Weighted cluster bounds for the Hubbard model on a chain with triangles, four-rings and four sites per cell at n = 3/2

Spin-½ electrons move on an infinite one-dimensional lattice with sites A, B, C and D in each cell. Each cell's bonds, with the far end's cell offset in brackets, are of three types:
  α: A–B, A–C, B–D, C–D
  β: B–C
  γ: B–C(1), C–B(1)
Coordination numbers are 2 for A and D, and 5 for B and C.

  H = −Σ_bonds t T_ij + Σ_sites U d_i,

with T_ij = Σ_σ (c†_iσ c_jσ + h.c.), n_i = n_i↑ + n_i↓ and d_i = n_i↑ n_i↓. Here t = 1 and U = 4. There are n = 3/2 electrons per site, or 6 per cell, and e is the ground-state energy per site. How well do clusters of 2 to 8 sites, and stars, bound e from below?

Bounds are rounded outwards (lower ones down, upper ones up), and levels are rounded down unless marked “about”. Unless stated otherwise, gaps and percentages come from the printed numbers.

Single bonds. Sharing each site's terms equally among its bonds writes H − μ Σ n_i, with μ = 7.2, as a sum of two-site operators h.
  α, 4 per cell (1 = A, 2 = B): h = −T_12 + 2 d_1 + 0.8 d_2 − 3.6 n_1 − 1.44 n_2. With N = 0 to 4 electrons the lowest levels are 0, −2.52 − 0.04√1354 ≥ −3.9919, −6.7545, −6.16 − 0.04√769 ≥ −7.2693 and −7.28.
  β, 1 per cell (1 = B, 2 = C): h = −T_12 + 0.8(d_1 + d_2) − 1.44(n_1 + n_2). The levels are 0, −2.44, −2.48 − 0.4√26 ≥ −4.5197, −4.52 and −4.16.
  γ, 2 per cell (1 = B, 2 = C): the same h as β.
A cell has ⟨Σ n_i⟩ = 6, so e ≥ [4 × (−7.28) − 4.52 + 2 × (−4.52) + 7.2 × 6]/4 = 0.1300.

Stars. Give each site its own terms, with μ = 4.5, and half of each of its bonds. Its neighbours then enter through a single orbital 2, with hopping ½√(Σt²).
  A and D: Σt² = 2 × 1², so h = −√0.5 T_12 + 4 d_1 − 4.5 n_1, with lowest levels 0, −2.25 − 0.25√89 ≥ −4.6085, −5.8490, −5.5 and −5 for N = 0 to 4.
  B and C: Σt² = 5 × 1², so h = −√1.25 T_12 + 4 d_1 − 4.5 n_1, with lowest levels 0, −2.25 − 0.25√101 ≥ −4.7625, −6.5239, −4.75 − 0.25√21 ≥ −5.8957 and −5 for N = 0 to 4.
So e ≥ [2 × (−5.8490) + 2 × (−6.5239) + 4.5 × 6]/4 ≥ 0.5635.

Upper bounds come from trial states. Uncorrelated sites, filled at random so as to minimize just the on-site terms, have energy 2. A Hartree–Fock state in a doubled cell (local spins up to 0.23, hardly any net spin) gives e ≤ 1.1543. Matrix-product states of bond dimension 16, 40 and 100 give e ≤ 1.1387, 1.0972 and 1.0814. A gap is the distance from a lower bound to 1.0814, relative to the energy 2 − 1.0814 = 0.9186 gained over the uncorrelated sites.

Anderson's clusters. Averaging a ground state over the lattice's symmetries keeps its energy and gives equivalent terms equal means. The equivalent sites are A ~ D and B ~ C. So if a cluster operator h has the same total coefficient, for each type of term, as one cell of H − μ Σ n_i, then 4e − 6μ = ⟨h⟩, which is at least the lowest level λ of h over all sectors of particle number and Sᶻ. Each bound has its own best μ, and a cluster's means refer to a mixture of the lowest states of h with the right density. Several clusters (I, II, …) may share h, and then their λ add. In equal sharing, each of them counts once for every symmetric copy that it has per cell. The table gives the lower bound on e when each total is shared equally, and when the shares are optimized. Sites are named by position, so B1 is site B of cell 1.
row | sites | shape | bonds | largest sector | equal weights | optimized | gap | seconds
(a) | A0 B0 C0; B0 C0 B1 | triangle; path | 2α 1β; 1β 1γ | 9 | 0.3738 | 0.7831 | 32% | 0.1
(b) | A0 B0 C0; A0 B0 C1 | triangle; path | 2α 1β; 1α 1γ | 9 | 0.4181 | 0.7886 | 32% | 0.1
(c) | A0 B0 C0 B1 | triangle, one dangling site | 2α 1β 1γ | 36 | 0.7360 | 0.8271 | 28% | <0.1
(d) | A0 B0 C0 D0 B1 | two triangles, one dangling site | 4α 1β 1γ | 100 | 0.7539 | 0.8438 | 26% | 0.1
(e) | A0 B0 C0 D0 B1 C1 | two triangles, 4-ring | 4α 2β 2γ | 400 | 0.7678 | 0.8564 | 24% | 0.2
(f) | B0 A1 B1 C1 D1 B2 | two triangles, two dangling sites | 4α 1β 2γ | 400 | 0.7984 | 0.9167 | 18% | 0.4
(g) | A0 B0 C0 D0 A1 B1 C1 | three triangles, 4-ring | 6α 2β 2γ | 1225 | 0.8494 | 0.8588 | 24% | 0.8
(h) | B0 C0 A1 B1 C1 D1 B2 | two triangles, 4-ring, one dangling site | 4α 2β 3γ | 1225 | 0.7160 | 0.9216 | 17% | 2
(i) | A0 B0 C0 D0 A1 B1 C1 D1 | four triangles, 4-ring | 8α 2β 2γ | 4900 | 0.8601 | 0.8601 | 24% | 2
(j) | B0 C0 A1 B1 C1 D1 B2 C2 | two triangles, two 4-rings | 4α 3β 4γ | 4900 | 0.7089 | 0.9408 | 15% | 4
With equal weights (h) and (j) each lose to some smaller cluster. Optimized, (f) with 6 sites beats every equal-weight row. At equal size, optimized (f) beats (e), (h) beats (g) and (j) beats (i) despite having fewer bonds.

Number the sites as listed, from 1. Row (a) has bonds α 12 13, β 23 in I and β 12, γ 23 in II. Its optimized weights, at μ = 5.47, round to
  h on I = −4(T_12 + T_13)/2 − T_23 + 8 d_1 − 10.94 n_1 − 2(n_2 + n_3)/2.
  h on II = −2 T_23 + 4 d_2 + 4 d_3 − 4.47 n_2 − 4.47 n_3.
With 0, 1, 2, … electrons the lowest levels are about 0.00, −11.76, −17.98, −18.277, −18.277, −18.277, −17.88 on I; 0.00, −6.47, −11.412, −11.412, −11.412, −11.410, −9.88 on II. The proved minima give e ≥ [−18.2773 − 11.4122 + 5.47 × 6]/4 ≥ 0.7826. A separate certificate, not shown, has less rounded coefficients, and its own minima over all particle numbers give 0.7831.

Row (e) has bonds α 12 13 24 34, β 23 56, γ 26 35. Its optimized weights, at μ = 5.62, round to
  h = −4(T_12 + T_13 + T_24 + T_34)/4 − 0.97 T_23 − 0.03 T_56 − 2(T_26 + T_35)/2 + 8(d_1 + d_4)/2 + 5.27(d_2 + d_3)/2 + 2.73(d_5 + d_6)/2 − 11.24(n_1 + n_4)/2 − 7.46(n_2 + n_3)/2 − 3.78(n_5 + n_6)/2.
The levels are about 0.00, −7.29, −14.04, −18.84, −22.01, −24.79, −27.25, −28.94, −30.295, −30.293, −30.268, −29.67, −28.96. The proved minimum gives e ≥ [−30.2952 + 5.62 × 6]/4 = 0.8562. A separate certificate with less rounded coefficients gives 0.8564.

Row (f) has bonds α 23 24 35 45, β 34, γ 14 46. Its optimized weights, at μ = 4.63, round to
  h = −1.34(T_23 + T_35)/2 − 2.66(T_24 + T_45)/2 − T_34 − 2(T_14 + T_46)/2 + 8(d_2 + d_5)/2 + 2.1(d_1 + d_6)/2 + 0.2 d_3 + 5.7 d_4 − 9.26(n_2 + n_5)/2 − 1.62(n_1 + n_6)/2 − 0.88 n_3 − 6.76 n_4.
The levels are about 0.00, −8.30, −14.74, −18.88, −21.16, −22.36, −23.49, −24.071, −24.116, −24.114, −23.94, −22.80, −21.04. The proved minimum gives e ≥ [−24.1159 + 4.63 × 6]/4 ≥ 0.9160. A separate certificate with less rounded coefficients gives 0.9167.

Row (j) has bonds α 34 35 46 56, β 12 45 78, γ 15 24 48 57. In its certificate, at μ = 4.6, h is the sum over rows of the coefficient times the average of the operators.
operators | equal share | mean at equal shares (uncertified) | optimized coefficient, rounded
T_ij on β bonds, total −1:
  T_12, T_78 | 2/3 | 0.65 | 0
  T_45 | 1/3 | −0.22 | −1
d_i on B and C, total 8:
  d_1, d_2, d_7, d_8 | 2/3 | 0.60 | 2.11
  d_4, d_5 | 1/3 | 0.29 | 5.89
n_i on B and C, total −9.2:
  n_1, n_2, n_7, n_8 | 2/3 | 1.59 | −1.7
  n_4, n_5 | 1/3 | 1.15 | −7.5
The terms that leave no choice add −4(T_34 + T_35 + T_46 + T_56)/4 − 2(T_15 + T_24 + T_48 + T_57)/4 + 8(d_3 + d_6)/2 − 9.2(n_3 + n_6)/2.
The levels are about 0.00, −6.72, −12.86, −16.83, −19.33, −21.08, −22.30, −22.81, −23.26, −23.57, −23.834, −23.837, −23.837, −23.35, −22.74, −21.88, −20.80. The proved minimum gives e ≥ [−23.8368 + 4.6 × 6]/4 = 0.9408. Equal weights let ⟨T_12⟩ exceed ⟨T_45⟩ by 0.87, and the optimum brings both to about 0.13.

Reweighting (j) gains 0.2319, or 62% of its gap at equal weights. By the unrounded bounds of separate runs, reweighting only n_i gives 33% of that gain, only d_i gives 25% and only T_ij gives 21%. Reweighting all but n_i gives 80%, all but d_i gives 92% and all but T_ij gives 38%.

The gap 0.1406 of (j) splits among the terms of H by the difference of their uncertified means:
term | coefficient per site | mean in the bound | in the best trial state | part of the gap
T_ij on α bonds | −1 | 0.62457 | 0.57821 | 0.046
T_ij on β bonds | −0.25 | 0.13450 | 0.22475 | −0.023
T_ij on γ bonds | −0.5 | 1.02483 | 0.78374 | 0.121
d_i on A and D | 2 | 0.61215 | 0.64442 | 0.065
d_i on B and C | 2 | 0.44357 | 0.40940 | −0.068

Result: 0.9408 ≤ e ≤ 1.0814, a gap of 15%. The lower bound comes from row (j), as worked above. The best mean-field energy found, 1.1543, is too high by 0.0729 to 0.2135.